How few T2′ squares a good lower bound needs

Example 1: formyl chloride with its C–Cl bond stretched to 2.85 Å, in 6-31G

Formyl chloride (CHClO, SMILES O=CCl), with its C–Cl bond stretched from 1.74 to 2.85 Å. Its nuclei are fixed at these points, in Å:
O −0.162 −2.126 0
C 0.595 −1.22 0
Cl −0.233 1.507 0
H 1.689 −1.29 0
We keep 18 electrons in 26 localized RHF/6-31G orbitals, and freeze 14 core electrons. Filled in Hartree–Fock: 1 = sp(O), 2 = σ(O–C), 3 = π(O–C), 4 = πz(O–C), 5 = σ(C–Cl), 6 = σ(C–H), 7 = s(Cl), 8 = p(Cl), 9 = pz(Cl). Empty: 10 = πz*(O–C), 11 = σ*(O–C), 12 = σ*(O–C–Cl), 13 = σ*(C–H). Outer (empty, and beyond the valence shells): 14–17 = s, px, py, pz on O; 18–21 = s, px, py, pz on C; 22–25 = s, px, py, pz on Cl; 26 = s on H.

H is the Hamiltonian in these orbitals, defined by its integrals rounded to doubles, and E₀ is its lowest singlet energy, in this finite basis and not the continuum. Energies are in millihartree, measured from the Hartree–Fock energy, rounded to −572.59458 hartree. Hartree–Fock means the solution that our iterations reach, which need not be the lowest. Bounds are proved, rounding errors included, and other numbers are only computed. The bounds are rounded outwards, and the windows between them come from the printed numbers, as do percentages. A solve can stop short of its optimum, usually by under 0.1 millihartree, so two solves of the same program can differ slightly.

A lower bound L comes from a semidefinite program that writes H − L as a sum of squares, plus terms that vanish at this electron number and spin. The P, Q and G conditions supply the squares O†O in which O is a sum of terms a_p a_q (P), of terms a†_p a†_q (Q), or of terms a†_p a_q and a constant (G). The T2′ condition supplies (C + u)†(C + u) + (C + v)(C + v)†, whose three-body parts cancel. Here C is a sum of cubic terms a†_p a_q a_r, and u and v are sums of single annihilators. We use the doublet part of T2′, in which C has spin ½ and is a sum of terms E_pq a_r, where E_pq = a†_p↑ a_q↑ + a†_p↓ a_q↓. The dual program minimizes the energy over one- and two-electron density matrices that give the vanishing terms a zero mean and no allowed square a negative one. No real state need have these relaxed density matrices. A square's mean is a quadratic form in its coefficients, so each condition says that this form's matrix has no negative eigenvalue. To write it, we normal-order the terms with respect to Hartree–Fock, and count distinct products of spin-orbital operators as orthonormal.

An upper bound comes from a trial state, for which we try two or more choices of orbitals and starting point, suggested by a rough solve with T2′, and keep the most promising. Apart from the bound, we compute the state's second-order perturbation correction, from a random sample of its terms if there are too many to sum.

A selected-CI trial state of about 2 million determinants in localized orbitals gives E₀ ≤ −322.4, and second-order perturbation theory would lower its energy by 1.7. P, Q and G give E₀ ≥ −406.7, so the window between the bounds is 84.3 wide.

With T2′ in full, E₀ ≥ −329.5, a window of 7.1. The certificate isn't unique, since a conserved quantity such as N̂ times an annihilator can be moved between C and u and v. We move all of those out of C, which makes its coefficients traceless. We count a doublet of squares as one, and call the sum of its squared coefficients its weight. The certificate then has 30 orthogonal T2′ squares that weigh over 1 millihartree, and their weights are 3800, 2500, 2300, 2300, 2100, 2000, 1900, 1800, 1800, 1600, 1500, 1400, 1300, 1300, 1200, 1000, 860, 760, 710, 650, 650, 540, 450, 260, 91, 82, 66, 37, 9.7 and 2.7. That count can be set by how many squares our solver starts with (one for each orbital and four more), and need not be what the optimum requires.

A solver that stores the squares themselves pays for each one, so we now limit their number, and leave P, Q and G unlimited. The problem is no longer convex, so these bounds are proved but may not be the best at each rank. Each new square starts from a lowest eigenvector of the whole T2′ matrix at the present relaxed density matrices, and then all the squares are optimized again. We try the ranks 1 to 6, 8, 10 and 13, and stop early if we have 98.5% of the gain of T2′ in full. Eigenvalues are in thousandths. We rotate the squares among themselves so that their u and v are concentrated on few orbitals, and show their largest coefficients, in √hartree, for annihilators of spin up and with the doublet's whole weight. We show them up to rank 6, and at the last rank. E(p,q) is E_pq.

Rank 1. The lowest eigenvalues beforehand are −52.2, −36.4, −35.8, −33.8 and −31.6.
Square 1 weighs 3300 and is led by σ(C–H): v = 0.80 a6 − 0.17 a1 + …, u = −0.76 a11 + 0.19 a20 − 0.16 a14 + …, C = 0.30 E(1,1) a1 + 0.16 E(2,1) a1 − 0.13 E(26,13) a13 + …
This gives E₀ ≥ −386.5, a window of 64.1, and gains 20.2.

Rank 2. The lowest eigenvalues beforehand are −37.9, −30.5, −26.8, −23.9 and −23.8.
Square 1 weighs 6800: v = 0.06 a5 − 0.04 a3 + 0.04 a12 − 0.03 a2 + …, u = 0.05 a12 + …, C = 0.54 E(7,7) a7 + 0.37 E(1,1) a1 − 0.35 E(2,2) a2 + …
Square 2 weighs 2800 and is led by σ(C–H): v = 0.85 a6 + …, u = −0.82 a11 + 0.20 a20 + 0.19 a19 − 0.17 a18 + …, C = 0.13 E(1,1) a1 − 0.11 E(26,13) a13 − 0.08 E(6,6) a6 + …
This gives E₀ ≥ −371.4, a window of 49.0, and gains 15.1.

Rank 3. The lowest eigenvalues beforehand are −23.9, −20.6, −13.5, −13.4 and −12.0.
Square 1 weighs 7900: v = 0.14 a5 + 0.05 a12 + …, u = 0.04 a13 + 0.03 a5 + …, C = 0.44 E(7,7) a7 − 0.44 E(2,2) a2 + 0.35 E(1,1) a1 + …
Square 2 weighs 2700 and is led by σ(C–H): v = 0.89 a6 + …, u = −0.70 a11 + 0.28 a20 + 0.22 a19 − 0.19 a12 + …, C = 0.16 E(1,1) a1 − 0.11 E(13,13) a6 − 0.09 E(6,6) a6 + …
Square 3 weighs 2400 and is led by π(O–C): v = 0.58 a3 + …, u = −0.44 a11 − 0.43 a13 − 0.32 a18 + 0.21 a12 + …, C = 0.15 E(2,2) a2 − 0.12 E(1,1) a14 + 0.12 E(26,13) a13 + …
This gives E₀ ≥ −362.1, a window of 39.7, and gains 9.3.

Rank 4. The lowest eigenvalues beforehand are −18.0, −11.7, −9.2, −8.9 and −8.2.
Square 1 weighs 7600: v = 0.14 a5 + 0.05 a12 + …, u = 0.05 a13 + 0.04 a5 + …, C = 0.44 E(1,1) a1 + 0.43 E(7,7) a7 − 0.40 E(2,2) a2 + …
Square 2 weighs 2700 and is led by σ(C–H): v = 0.91 a6 + …, u = −0.70 a11 + 0.41 a20 − 0.19 a12 + …, C = 0.16 E(1,1) a1 − 0.10 E(13,13) a6 + 0.09 E(11,2) a18 + …
Square 3 weighs 2400 and is led by π(O–C): v = 0.62 a3 − 0.21 a5 + …, u = −0.48 a11 − 0.40 a18 − 0.35 a13 + …, C = 0.14 E(26,13) a13 − 0.10 E(1,1) a12 − 0.09 E(15,1) a14 + …
Square 4 weighs 2200 and is led by πz(O–C): v = 0.69 a4 + …, u = 0.57 a21 + 0.14 a10 + …, C = −0.22 E(17,1) a14 + 0.16 E(17,14) a1 − 0.15 E(17,4) a17 + …
This gives E₀ ≥ −356.3, a window of 33.9, and gains 5.8.

Rank 5. The lowest eigenvalues beforehand are −8.5, −7.6, −7.0, −7.0 and −5.9.
Square 1 weighs 6600: v = 0.15 a5 + 0.06 a12 − 0.03 a1 + …, u = 0.04 a5 + …, C = 0.43 E(1,1) a1 + 0.35 E(7,7) a7 + 0.35 E(7,7) a5 + …
Square 2 weighs 2900 and is led by σ(O–C): v = 1.20 a2 + 0.29 a1 + …, u = −0.68 a13 − 0.29 a26 + 0.27 a20 + …, C = 0.07 E(14,11) a11 − 0.07 E(1,1) a1 − 0.07 E(16,3) a14 + …
Square 3 weighs 2700 and is led by σ(C–H): v = 0.91 a6 + …, u = −0.81 a11 + 0.49 a20 + …, C = 0.16 E(1,1) a1 − 0.12 E(13,13) a6 − 0.09 E(6,6) a6 + …
Square 4 weighs 2300 and is led by πz(O–C): v = 0.72 a4 + …, u = 0.69 a21 + …, C = −0.23 E(17,1) a14 + 0.17 E(17,14) a1 − 0.15 E(17,4) a17 + …
Square 5 weighs 2200 and is led by π(O–C): v = 0.63 a3 + …, u = −0.50 a18 − 0.43 a11 − 0.39 a20 + 0.28 a19 + …, C = −0.11 E(1,1) a12 − 0.08 E(15,1) a14 − 0.07 E(14,15) a1 + …
This gives E₀ ≥ −349.4, a window of 27.0, and gains 6.9.

Rank 6. The lowest eigenvalues beforehand are −7.0, −6.3, −5.6, −5.1 and −4.3.
Square 1 weighs 6600: v = 0.17 a5 + 0.06 a12 + …, u = 0.03 a20 + 0.03 a5 + …, C = 0.37 E(7,7) a5 + 0.30 E(7,5) a7 + 0.26 E(7,7) a7 + …
Square 2 weighs 3500 and is led by σ(O–C): v = 1.21 a2 + …, u = −0.69 a11 + 0.55 a16 − 0.51 a13 + 0.49 a14 + …, C = 0.06 E(21,21) a11 − 0.06 E(1,1) a11 − 0.05 E(2,11) a11 + …
Square 3 weighs 2900 and is led by outer s(O): v = 0.85 a1 + …, u = 0.91 a14 + 0.56 a16 − 0.34 a15 + 0.32 a13 + …, C = −0.10 E(1,1) a1 − 0.09 E(16,16) a1 − 0.08 E(17,17) a1 + …
Square 4 weighs 2400 and is led by σ(C–H): v = 0.93 a6 + …, u = −0.49 a11 + 0.47 a20 + 0.42 a13 + 0.28 a26 + …, C = −0.14 E(13,13) a6 − 0.09 E(26,26) a6 − 0.08 E(6,6) a6 + …
Square 5 weighs 2200 and is led by outer pz(C): v = 0.71 a4 + …, u = 0.73 a21 + …, C = −0.16 E(17,1) a14 − 0.14 E(17,4) a17 + 0.12 E(17,14) a1 + …
Square 6 weighs 2100 and is led by π(O–C): v = 0.66 a3 + …, u = −0.44 a11 − 0.43 a18 + 0.37 a19 − 0.35 a20 + …, C = −0.09 E(1,1) a12 − 0.07 E(3,12) a12 + 0.06 E(21,21) a12 + …
This gives E₀ ≥ −345.6, a window of 23.2, and gains 3.8.

Rank 8. The lowest eigenvalues beforehand are −6.8, −5.1, −4.8, −4.1 and −3.7.
This gives E₀ ≥ −340.5, a window of 18.1, and gains 5.1.

Rank 10. The lowest eigenvalues beforehand are −5.6, −3.8, −3.1, −2.7 and −2.7.
This gives E₀ ≥ −337.2, a window of 14.8, and gains 3.3.

Rank 13. The lowest eigenvalues beforehand are −4.9, −2.6, −2.5, −2.4 and −2.0.
Square 1 weighs 4800 and is led by outer s(O): v = 1.14 a2 + 0.71 a1 + …, u = 1.62 a14 + …, C = −0.09 E(1,1) a1 − 0.06 E(16,16) a1 − 0.06 E(4,10) a1 + …
Square 2 weighs 4700: v = 0.20 a5 + 0.06 a12 − 0.05 a6 + …, u = −0.05 a12 + …, C = −0.22 E(7,8) a7 + 0.21 E(7,7) a5 + 0.20 E(23,23) a12 + …
Square 3 weighs 2400 and is led by outer py(C): v = 0.85 a6 + 0.27 a2 − 0.22 a1 + …, u = 0.94 a20 + 0.41 a18 + …, C = −0.10 E(13,13) a6 + 0.07 E(26,13) a26 − 0.07 E(6,6) a6 + …
Square 4 weighs 2400 and is led by outer pz(O): v = 0.35 a2 + …, u = 1.34 a17 + …, C = −0.06 E(1,1) a4 − 0.06 E(17,17) a10 − 0.06 E(17,17) a4 + …
Square 5 weighs 2300 and is led by outer px(O): u = 1.08 a15 − 0.89 a16 + …, C = −0.05 E(3,3) a3 − 0.04 E(3,3) a12 − 0.04 E(1,1) a3 + …
Square 6 weighs 2100 and is led by s(Cl): v = 0.97 a7 + …, u = 0.94 a22 + …, C = 0.08 E(8,7) a23 + 0.07 E(9,7) a25 − 0.06 E(24,24) a7 + …
Square 7 weighs 1900 and is led by σ*(O–C): u = 1.05 a11 + 0.31 a18 − 0.29 a16 + …, C = −0.10 E(1,1) a1 + 0.06 E(2,2) a11 − 0.06 E(16,16) a1 + …
Square 8 weighs 1800 and is led by outer px(C): v = 0.55 a3 − 0.19 a1 − 0.18 a5 + …, u = 0.77 a19 − 0.44 a18 + …, C = −0.09 E(1,1) a12 − 0.07 E(14,15) a1 − 0.06 E(19,6) a18 + …
Square 9 weighs 1700 and is led by outer pz(C): v = 0.54 a4 + …, u = 0.97 a21 + …, C = −0.08 E(1,1) a10 + 0.08 E(6,6) a10 − 0.07 E(4,10) a10 + …
Square 10 weighs 1500 and is led by σ*(C–H): v = −0.23 a2 + 0.18 a6 + …, u = 0.82 a13 + 0.53 a26 − 0.31 a12 + …, C = −0.07 E(26,13) a13 + 0.07 E(6,6) a13 − 0.06 E(13,13) a6 + …
Square 11 weighs 1500 and is led by outer py(Cl): v = 0.29 a6 + …, u = 0.98 a24 − 0.24 a23 + …, C = −0.07 E(7,8) a7 − 0.06 E(24,24) a12 − 0.06 E(8,8) a12 + …
Square 12 weighs 1400 and is led by outer pz(Cl): u = 1.11 a25 + …, C = 0.08 E(25,23) a8 − 0.08 E(25,8) a23 − 0.07 E(9,9) a9 + …
Square 13 weighs 1400 and is led by outer py(O): v = −0.36 a4 − 0.36 a3 − 0.35 a1 + 0.26 a2 + …, u = 0.50 a16 + …, C = −0.08 E(14,16) a1 + 0.08 E(1,1) a10 + 0.08 E(1,1) a1 + …
This gives E₀ ≥ −334.0, a window of 11.6, and gains 3.2.

Of the 77.2 that T2′ can gain, rank 1 gets 26%, rank 5 gets 74% and rank 10 gets 90%.

Example 2: aminocarbene with its C–N bond stretched to 2.15 Å, in 6-31G

The definitions and methods carry over from above, with every symbol now referring to this example.

Aminocarbene (CH₃N, SMILES [CH]N), with its C–N bond stretched from 1.30 to 2.15 Å. Its nuclei are fixed at these points, in Å:
C 0.27 −1.228 0
N −0.09 0.892 0
H3 −0.697 −1.772 0
H4 −0.997 1.373 0
H5 0.706 1.519 0
We keep 12 electrons in 22 localized RHF/6-31G orbitals, and freeze 4 core electrons. Filled in Hartree–Fock: 1 = sp(C), 2 = σ(C–N), 3 = σ(C–H3), 4 = pz(N), 5 = σ(N–H4), 6 = σ(N–H5). Empty: 7 = pz(C), 8 = σ*(C–N), 9 = σ*(C–H3), 10 = σ*(N–H4), 11 = σ*(N–H5). Outer (empty, and beyond the valence shells): 12–15 = s, px, py, pz on C; 16–19 = s, px, py, pz on N; 20 = s on H3; 21 = s on H4; 22 = s on H5.

Energies are in millihartree, measured from the Hartree–Fock energy, rounded to −93.74347 hartree.

A selected-CI trial state of about 500,000 determinants in localized orbitals gives E₀ ≤ −256.6, and second-order perturbation theory would lower its energy by 1.3. P, Q and G give E₀ ≥ −329.1, so the window between the bounds is 72.5 wide.

With T2′ in full, E₀ ≥ −264.0, a window of 7.4. The certificate then has 26 orthogonal T2′ squares that weigh over 1 millihartree, and their weights are 2800, 2100, 2100, 2000, 2000, 1900, 1800, 1600, 1500, 1400, 1400, 1100, 940, 860, 820, 740, 690, 660, 510, 380, 370, 330, 130, 100, 30 and 1.3.

Rank 1. The lowest eigenvalues beforehand are −49.8, −43.9, −40.6, −40.5 and −38.7.
Square 1 weighs 6600: v = 0.12 a2 − 0.08 a1 + …, u = 0.09 a2 − 0.04 a8 + 0.04 a9 + …, C = −0.36 E(3,3) a3 − 0.30 E(9,3) a9 + 0.29 E(5,5) a2 + …
This gives E₀ ≥ −306.9, a window of 50.3, and gains 22.2.

Rank 2. The lowest eigenvalues beforehand are −30.9, −26.2, −24.8, −24.0 and −21.4.
Square 1 weighs 6200: v = 0.07 a2 + 0.06 a3 − 0.06 a1 + …, u = 0.10 a2 − 0.08 a8 + …, C = −0.34 E(9,3) a9 + 0.30 E(5,5) a2 − 0.26 E(9,9) a1 + …
Square 2 weighs 2800: v = 0.52 a1 + 0.50 a3 + …, u = −0.31 a10 − 0.19 a18 + 0.18 a17 + …, C = 0.17 E(13,9) a9 + 0.16 E(20,9) a20 − 0.15 E(20,3) a20 + …
This gives E₀ ≥ −296.5, a window of 39.9, and gains 10.4.

Rank 3. The lowest eigenvalues beforehand are −20.6, −18.6, −18.5, −16.9 and −16.2.
Square 1 weighs 6400: v = 0.16 a2 − 0.06 a1 + 0.06 a3 − 0.04 a5 + …, u = 0.11 a2 + …, C = −0.36 E(11,11) a11 − 0.27 E(11,6) a16 − 0.27 E(9,3) a9 + …
Square 2 weighs 2900: v = 0.52 a3 + 0.49 a1 + …, u = 0.26 a13 + 0.24 a17 − 0.19 a9 + …, C = 0.20 E(20,9) a20 + 0.18 E(13,9) a9 − 0.17 E(15,7) a12 + …
Square 3 weighs 2600 and is led by σ*(N–H4): v = −0.63 a5 − 0.57 a6 − 0.55 a2 + …, u = 0.73 a10 + 0.48 a21 + …, C = −0.14 E(21,5) a21 + 0.13 E(16,4) a19 − 0.08 E(10,5) a18 + …
This gives E₀ ≥ −287.6, a window of 31.0, and gains 8.9.

Rank 4. The lowest eigenvalues beforehand are −18.2, −17.7, −15.5, −14.6 and −14.1.
Square 1 weighs 6200: v = 0.12 a2 − 0.07 a1 + 0.05 a3 + …, u = 0.07 a2 + 0.05 a9 + …, C = −0.36 E(11,11) a11 − 0.31 E(11,6) a16 − 0.27 E(9,9) a1 + …
Square 2 weighs 2600 and is led by σ(C–H3): v = 0.58 a3 + 0.49 a1 + …, u = 0.31 a13 + 0.29 a17 − 0.23 a9 + …, C = 0.22 E(20,9) a20 − 0.17 E(20,3) a20 + 0.15 E(13,9) a9 + …
Square 3 weighs 2600 and is led by σ*(N–H4): v = −0.63 a5 − 0.60 a6 − 0.54 a2 + …, u = 0.69 a10 + 0.48 a21 + …, C = −0.16 E(21,5) a21 + 0.10 E(16,4) a19 − 0.10 E(10,5) a21 + …
Square 4 weighs 2000: v = 0.31 a4 + 0.09 a7 + …, u = 0.10 a19 + 0.07 a15 + …, C = −0.22 E(19,2) a16 − 0.19 E(1,1) a7 − 0.18 E(19,4) a19 + …
This gives E₀ ≥ −283.6, a window of 27.0, and gains 4.0.

Rank 5. The lowest eigenvalues beforehand are −13.7, −11.3, −11.0, −8.7 and −8.3.
Square 1 weighs 6000: v = 0.08 a1 − 0.06 a3 + …, u = −0.07 a2 + 0.06 a8 − 0.05 a9 + …, C = 0.35 E(11,11) a11 + 0.33 E(9,3) a9 + 0.28 E(11,6) a16 + …
Square 2 weighs 3000: v = 0.30 a4 + 0.08 a7 + …, C = 0.25 E(20,9) a9 + 0.24 E(20,9) a20 − 0.23 E(1,1) a7 + …
Square 3 weighs 2900: v = 0.48 a2 − 0.13 a3 + …, u = 0.27 a8 + 0.11 a16 + …, C = 0.25 E(11,6) a22 + 0.17 E(10,5) a17 − 0.15 E(21,10) a10 + …
Square 4 weighs 2500 and is led by σ*(N–H4): v = −0.67 a5 − 0.60 a6 − 0.44 a2 + …, u = 0.68 a10 + 0.49 a21 + …, C = −0.12 E(21,10) a21 − 0.11 E(21,5) a21 + 0.09 E(16,4) a19 + …
Square 5 weighs 2200 and is led by outer py(N): v = −0.65 a3 − 0.45 a1 + …, u = 0.67 a18 − 0.62 a16 − 0.31 a17 + …, C = −0.09 E(20,9) a20 + 0.08 E(12,7) a15 + 0.08 E(1,7) a7 + …
This gives E₀ ≥ −278.7, a window of 22.1, and gains 4.9.

Rank 6. The lowest eigenvalues beforehand are −8.3, −7.0, −5.9, −5.3 and −4.7.
Square 1 weighs 5800: v = 0.08 a3 − 0.02 a1 + …, u = 0.06 a2 − 0.05 a8 + 0.03 a9 + …, C = −0.35 E(11,11) a11 − 0.33 E(9,3) a9 − 0.29 E(11,6) a16 + …
Square 2 weighs 2900: v = 0.31 a4 + 0.09 a7 + …, C = 0.25 E(20,9) a9 + 0.22 E(20,9) a20 − 0.21 E(1,1) a7 + …
Square 3 weighs 2600: v = 0.50 a2 − 0.11 a3 + …, u = 0.28 a8 + …, C = 0.23 E(11,6) a22 + 0.16 E(10,5) a17 − 0.15 E(21,10) a10 + …
Square 4 weighs 2500 and is led by σ*(N–H4): v = −0.66 a5 − 0.59 a6 − 0.44 a2 + …, u = 0.68 a10 + 0.50 a21 + …, C = −0.13 E(21,10) a21 − 0.10 E(10,5) a21 − 0.10 E(21,5) a21 + …
Square 5 weighs 2200 and is led by outer py(N): v = −0.62 a3 − 0.21 a2 + …, u = 0.83 a18 − 0.75 a16 − 0.19 a14 + …, C = −0.07 E(20,9) a20 − 0.06 E(20,20) a9 − 0.06 E(19,4) a16 + …
Square 6 weighs 1600 and is led by sp(C): v = 0.52 a1 + 0.35 a3 + …, u = 0.30 a13 + 0.26 a17 − 0.15 a9 + …, C = −0.10 E(12,1) a12 − 0.09 E(9,3) a13 − 0.09 E(14,1) a14 + …
This gives E₀ ≥ −276.8, a window of 20.2, and gains 1.9.

Rank 8. The lowest eigenvalues beforehand are −5.7, −4.9, −4.6, −3.8 and −3.6.
This gives E₀ ≥ −272.3, a window of 15.7, and gains 4.5.

Rank 10. The lowest eigenvalues beforehand are −4.0, −3.6, −2.9, −2.7 and −2.6.
This gives E₀ ≥ −268.8, a window of 12.2, and gains 3.5.

Rank 13. The lowest eigenvalues beforehand are −4.0, −1.9, −1.7, −1.5 and −1.4.
Square 1 weighs 2700 and is led by outer py(N): v = −0.43 a2 − 0.34 a5 − 0.31 a6 + …, u = 1.04 a18 − 0.95 a16 + …, C = 0.06 E(8,2) a8 − 0.06 E(2,2) a8 − 0.05 E(21,10) a21 + …
Square 2 weighs 2300 and is led by outer px(N): v = −0.55 a5 + 0.27 a6 + …, u = 1.23 a17 + …, C = −0.11 E(21,10) a21 − 0.11 E(21,21) a10 − 0.09 E(21,10) a10 + …
Square 3 weighs 2100 and is led by σ*(N–H5): v = −0.65 a6 − 0.30 a2 − 0.23 a5 + …, u = 0.86 a11 + 0.60 a22 + …, C = −0.13 E(22,11) a22 − 0.11 E(22,11) a11 − 0.08 E(11,6) a22 + …
Square 4 weighs 2000 and is led by outer s(C): v = 0.66 a3 + 0.29 a1 + …, u = 0.90 a12 + 0.63 a13 + 0.20 a14 + …, C = −0.09 E(1,1) a1 + 0.07 E(20,20) a9 − 0.06 E(7,7) a1 + …
Square 5 weighs 2000: v = 0.29 a4 + 0.10 a7 + …, u = −0.09 a7 + …, C = −0.25 E(20,3) a20 − 0.25 E(1,1) a7 + 0.21 E(20,9) a9 + …
Square 6 weighs 1800: v = 0.33 a1 + 0.24 a3 + …, u = −0.12 a20 − 0.08 a12 − 0.07 a16 + …, C = 0.19 E(11,6) a16 + 0.16 E(21,10) a10 + 0.16 E(22,11) a11 + …
Square 7 weighs 1700 and is led by outer py(C): v = −0.24 a6 − 0.22 a5 + …, u = 1.00 a14 − 0.52 a13 + 0.29 a12 + …, C = −0.06 E(1,1) a8 − 0.06 E(7,7) a8 + 0.06 E(15,7) a8 + …
Square 8 weighs 1700 and is led by σ*(N–H4): v = −0.37 a5 − 0.19 a2 + …, u = 0.87 a10 + 0.63 a21 − 0.19 a16 + …, C = 0.08 E(5,5) a10 − 0.08 E(21,10) a21 − 0.07 E(21,10) a10 + …
Square 9 weighs 1700 and is led by σ(C–N): v = 0.50 a2 + 0.16 a1 + …, u = 0.11 a13 + …, C = −0.15 E(16,19) a4 − 0.13 E(21,10) a10 − 0.13 E(22,11) a11 + …
Square 10 weighs 1600 and is led by outer pz(N): u = 1.19 a19 + …, C = 0.07 E(19,4) a4 − 0.07 E(19,19) a4 − 0.07 E(4,4) a4 + …
Square 11 weighs 1600 and is led by σ*(C–H3): u = 0.82 a9 + 0.50 a20 − 0.17 a13 + …, C = −0.16 E(20,9) a9 − 0.16 E(20,9) a20 + 0.15 E(9,3) a13 + …
Square 12 weighs 1500 and is led by outer pz(C): v = −0.30 a3 + …, u = 1.09 a15 + …, C = 0.08 E(15,7) a7 − 0.06 E(1,1) a7 − 0.06 E(7,7) a7 + …
Square 13 weighs 1200 and is led by σ*(C–N): v = −0.16 a6 − 0.13 a3 − 0.11 a5 + …, u = 0.35 a8 − 0.12 a22 + …, C = −0.11 E(22,11) a11 + 0.11 E(6,6) a6 + 0.11 E(11,11) a6 + …
This gives E₀ ≥ −266.4, a window of 9.8, and gains 2.4.

Of the 65.1 that T2′ can gain, rank 1 gets 34%, rank 5 gets 77% and rank 10 gets 93%.